A two-dimensional exciton near a dielectric interface

At the distance d = 0.5 begins a medium with 3 times the permittivity, so v = 1/r − 0.5/√(r² + 1). In excitonic units the relative motion in the continuum plane has H = −½∇² + V, with V = −v. Enclose E, the second level with angular momentum m = 0.

Bounds are rounded outwards (lower ones down, upper ones up), and coefficients so as to raise the parabola. Gaps and percentages come from the printed numbers.

Near 0, v ≈ 1/r − 0.5, and far out v ≈ 0.5/r + 0.25/r³. Since V ≥ −1/r, the Coulomb level with one node, n = 3/2, gives E ≥ −1²/(2·1.5²) = −2/9. V is concave in r², so it lies below the parabola −0.04177 + 0.00004307r² that touches at r = 18. Its frequency is ω = √0.00008614, so E ≤ −0.04177 + 3ω ≤ −0.01392.

Some values, each from the unrounded v:
r | r·v | V | parabola
0.1 | 0.950 | −9.50 | −0.0418
0.5 | 0.776 | −1.55 | −0.0418
1 | 0.646 | −0.646 | −0.0417
2 | 0.553 | −0.276 | −0.0416
4 | 0.515 | −0.129 | −0.0411
5 | 0.510 | −0.102 | −0.0407
7 | 0.505 | −0.0721 | −0.0397
10 | 0.502 | −0.0502 | −0.0375
20 | 0.501 | −0.0250 | −0.0245

Temple's E ≥ ⟨H⟩ − variance/(ρ − ⟨H⟩) needs a floor ρ under all but two levels of m = 0. Counting nodes in a staircase below V gives ρ = −0.0255.

Lehmann's and Ritz's bounds from (1 + (α − 2)r)exp(−αr), with a geometric sequence of α chosen afresh in each row. The moments (uncertified) are Ritz's, and the variance is that of the mixture with the highest Temple bound. Gaps are relative to the binding at the best upper bound.
functions | first α | ratio | ⟨r⟩ | ⟨v⟩ | variance | lower | upper | gap/binding | seconds, given the α
2 | 0.46 | 3 | 4.76 | 0.186 | 2.3e-5 | −0.08064 | −0.08021 | 0.0053 | 0.03
3 | 0.15 | 3 | 4.94 | 0.178 | 3.3e-5 | −0.08051 | −0.08036 | 0.0019 | 0.04
4 | 0.4 | 1.5 | 4.98 | 0.175 | 2.3e-6 | −0.080433 | −0.080393 | 5.0e-4 | 0.04
6 | 0.4 | 1.5 | 4.99 | 0.175 | 4.3e-7 | −0.0803969 | −0.0803936 | 4.1e-5 | 0.05
9 | 0.4 | 1.3 | 4.98 | 0.175 | 1.0e-8 | −0.080394608 | −0.080394514 | 1.2e-6 | 0.08
13 | 0.3 | 1.3 | 4.98 | 0.175 | 3.5e-10 | −0.08039451754 | −0.08039451685 | 8.6e-9 | 0.1

So −0.08039451754 ≤ E ≤ −0.08039451685. Half of the variance comes from r < 1.6 with two functions, and from r < 18 with 13. Relative to the binding energy, the earlier lower bound falls short of the best upper one by 176% (Coulomb).

Some low levels:
m, level | parabola | lower | upper
0, 1 | −0.168 | −1.559185 | −1.559184
1, 1 | −0.0316 | −0.064254 | −0.064252
0, 2 | −0.01392 | −0.080395 | −0.080394
2, 1 | −0.01392 | −0.020267 | −0.020266
1, 2 | −0.00781 | −0.021673 | −0.021672
0, 3 | −0.00499 | −0.024661 | −0.024658
So 2p lies at least 0.0161 above 2s, with which 1/r makes it degenerate. The first two s levels' upper bounds give binding energies in the ratio 19, against 9 for 1/r.